Ground-state energy in 5 dimensions of matter with the Gaussian core exp(−4r²)

Identical classical particles lie in 5 dimensions at mean density 1, with the pair energy v(r) = exp(−4r²). Bound e₀, the infimum of the energy per particle e over all periodic configurations, with any cell and any number of particles in it.

Bounds are rounded outwards (lower ones down, upper ones up). Gaps come from the printed bounds.

Write v = s + w with s ≥ 0 and ŵ ≥ 0. This Gaussian has v̂(0) = (π/4)^(5/2) = 0.5467, less than v(0) = 1, so take s = v and w = 0. Poisson summation gives
e = b + ½ Σ n s(r) + ½ Σ m ŵ(k),
where n is the mean number of partners at distance r, m ≥ 0 is the Bragg intensity at |k| > 0 (1 for each reciprocal vector of a lattice), and transforms use exp(−2πik·x). Both sums are nonnegative, as in Onsager's argument, so e₀ ≥ b = [ŵ(0) − w(0)]/2 = 0.

The lowest six of 8 crystals, with the nonzero sum taken over all shells and its tail bounded:
crystal | first two r (n) | ½ Σ n s | first two k (m) | e, at most
D₅ | 1.231 (40), 1.741 (90) | 0.04680 | 1.149 (10), 1.284 (32) | 0.04680
D₅* | 1.149 (10), 1.284 (32) | 0.047861 | 1.231 (40), 1.741 (90) | 0.04787
A₅⁺³ | 1.202 (30), 1.473 (30) | 0.04875 | 1.176 (20), 1.358 (30) | 0.04875
A₅⁺² | 1.176 (20), 1.358 (30) | 0.0490304 | 1.202 (30), 1.473 (30) | 0.04904
A₅ | 1.182 (30), 1.672 (90) | 0.056622 | 1.092 (12), 1.381 (30) | 0.05663
A₅* | 1.092 (12), 1.381 (30) | 0.060192 | 1.182 (30), 1.672 (90) | 0.06020

The sums can't both be small. For any radial Schwartz function g, Σ n g(r) − Σ m ĝ(k) = ĝ(0) − g(0), so g ≤ s and ĝ ≥ −ŵ give Cohn and Kumar's bound e₀ ≥ b + [ĝ(0) − g(0)]/2. One shell, the same in r and k, satisfies this identity for every cubic in x = πr² times e⁻ˣ if 8x² − 54x + 63 = 0 and n = m = eˣ/((4/5)x − 1). The larger root is x = 5.250, so r = 1.2927 and n = 59.55. A cubic can thus gain at most (59.55/2)(0.001250 + 0), which rounds up to 0.0373. With x = πr² and y = πk², the transform takes x, x², x³ times e⁻ˣ to 2.5 − y, 8.75 − 7y + y², 39.375 − 47.25y + 13.5y² − y³ times e⁻ʸ. So
g = (0.1259 + 0.01984x + 0.01775x² − 0.003329x³) e⁻ˣ has
ĝ = (0.199733125 + 0.01320525y − 0.0271915y² + 0.003329y³) e⁻ʸ.
Interval arithmetic proves both inequalities for this pair, which gains 0.0369165625: e₀ ≥ 0.0369.

Optimized polynomials, verified in the same way. Gaps are relative to the upper bound. The shells (uncertified) are the first with a weight over 0.001 in the relaxed optimum, the cheapest n, m ≥ 0 that obey Poisson's formula to that degree. No configuration need have them.
degree | r (n) | k (m) | lower bound | gap | seconds
3 | 1.293 (59.6) | 1.293 (59.6) | 0.03722 | 20% | 0.06
7 | 1.265 (49.9), 1.967 (270) | 1.265 (49.9), 1.967 (270) | 0.04133 | 12% | 0.07
11 | 1.262 (48.9), 1.929 (217) | 1.262 (48.9), 1.929 (217) | 0.04178 | 11% | 0.09
19 | 1.261 (48.6), 1.915 (199) | 1.261 (48.6), 1.915 (199) | 0.04191 | 10% | 0.09
31 | 1.261 (48.6), 1.915 (198) | 1.261 (48.6), 1.915 (198) | 0.04192 | 10% | 0.2
So 0.04192 ≤ e₀ ≤ 0.04680.

On the D₅ crystal, the slack n (s − g)/2 or m (ŵ + ĝ)/2 of the last g is shared as 9.2% at r = 1.231, 20.5% at r = 1.741, 3.3% at r = 2.132, 33.5% at k = 1.149, 2.0% at k = 1.284, 27.9% at k = 1.625 and 3.6% farther out.

With the g of degree 31, Σ n (s − g) is at most twice the gap of 0.00488 in any configuration at least as good as the best crystal here. For r ≤ 1, s − g ≥ 0.0061, so a particle averages at most 1.6 partners there, where an ideal gas has 5.3.